One hole at infinite repulsion on a graph of six sites and eleven bonds

Five electrons, at most one to a site, move with the hopping T for each spin, whose one-particle matrix is also called T. For this Hamiltonian H, enclose the lowest eigenvalue E₀, and compare it with the fully polarized states, for
  (a) T = (c₁†c₂ + c₁†c₃ + c₁†c₄ + c₂†c₃ + c₂†c₄ + 3c₂†c₅ + c₃†c₄ + 3c₃†c₅ + 3c₄†c₅ + 2c₄†c₆ + c₅†c₆ + h.c.)
  (b) T = (c₁†c₂ + c₁†c₃ + 2c₁†c₄ + c₂†c₃ + c₂†c₄ + c₂†c₅ + c₃†c₄ + c₃†c₅ + c₄†c₅ + c₄†c₆ + 2c₅†c₆ + h.c.)
  (c) T = (c₁†c₂ + c₁†c₃ + c₁†c₄ + 3c₂†c₃ + c₂†c₄ + 3c₂†c₅ + 3c₃†c₄ + c₃†c₅ + 3c₄†c₅ + 3c₄†c₆ + c₅†c₆ + h.c.)
  (d) T = (c₁†c₂ + c₁†c₃ + c₁†c₄ + 3c₂†c₃ + c₂†c₄ + c₂†c₅ + c₃†c₄ + c₃†c₅ + c₄†c₅ + 3c₄†c₆ + c₅†c₆ + h.c.)

Bounds are rounded outwards (lower ones down, upper ones up). Percentages come from the rounded numbers as printed.

(a) Split a state by the hole's site. Each hop maps one part unitarily onto another, so by Cauchy–Schwarz the energy is at least that of one particle whose amplitudes are the parts' norms, with every hopping negative (Nagaoka). For a positive vector, the least ratio of image to vector bounds that matrix from below. The negative hoppings map (4, 7, 7, 8, 10, 4) to (−22, −49, −49, −56, −70, −26), so E₀ ≥ −7.

Among polarized electrons the hole moves with −T. Here −T already has only negative hoppings, so a polarized state is a ground state. The amplitudes (3, 6, 6, 7, 9, 3) go to (−19, −43, −43, −48, −60, −23), and ⟨H⟩ = −1518/220 = −69/10 = −6.9.

Hence −7 ≤ E₀ ≤ −6.9, a gap of 1.4% of the trial energy's depth below the spectrum's mean (at 0). Numerically (uncertified) E₀ ≈ −6.9084, so the lower bound has 92% of the slack.

(b) The negative hoppings map (18, 17, 17, 23, 19, 14) to (−80, −77, −77, −103, −85, −61), so E₀ ≥ −77/17 ≥ −4.5295.

Here −T already has only negative hoppings, so a polarized state is a ground state. The amplitudes (4, 4, 4, 5, 4, 3) go to (−18, −17, −17, −23, −19, −13), and ⟨H⟩ = −438/98 = −219/49 ≤ −4.4693.

Hence −4.5295 ≤ E₀ ≤ −4.4693, a gap of 1.3% of the trial energy's depth below the spectrum's mean (at 0). Numerically E₀ ≈ −4.4754, so the lower bound has 90% of the slack.

(c) The negative hoppings map (8, 19, 20, 23, 20, 12) to (−62, −151, −154, −183, −158, −89), so E₀ ≥ −183/23 ≥ −7.9566.

Here −T already has only negative hoppings, so a polarized state is a ground state. The amplitudes (2, 5, 5, 6, 5, 3) go to (−16, −38, −40, −46, −41, −23), and ⟨H⟩ = −972/124 = −243/31 ≤ −7.8387.

Hence −7.9566 ≤ E₀ ≤ −7.8387, a gap of 1.5% of the trial energy's depth below the spectrum's mean (at 0). Numerically E₀ ≈ −7.8433, so the lower bound has 96% of the slack.

(d) The negative hoppings map (12, 21, 21, 22, 15, 16) to (−64, −112, −112, −117, −80, −81), so E₀ ≥ −16/3 ≥ −5.3334.

Here −T already has only negative hoppings, so a polarized state is a ground state. The amplitudes (4, 7, 7, 7, 5, 5) go to (−21, −37, −37, −38, −26, −26), and ⟨H⟩ = −1128/213 = −376/71 ≤ −5.2957.

Hence −5.3334 ≤ E₀ ≤ −5.2957, a gap of 0.71% of the trial energy's depth below the spectrum's mean (at 0). Numerically E₀ ≈ −5.2966, so the lower bound has 98% of the slack.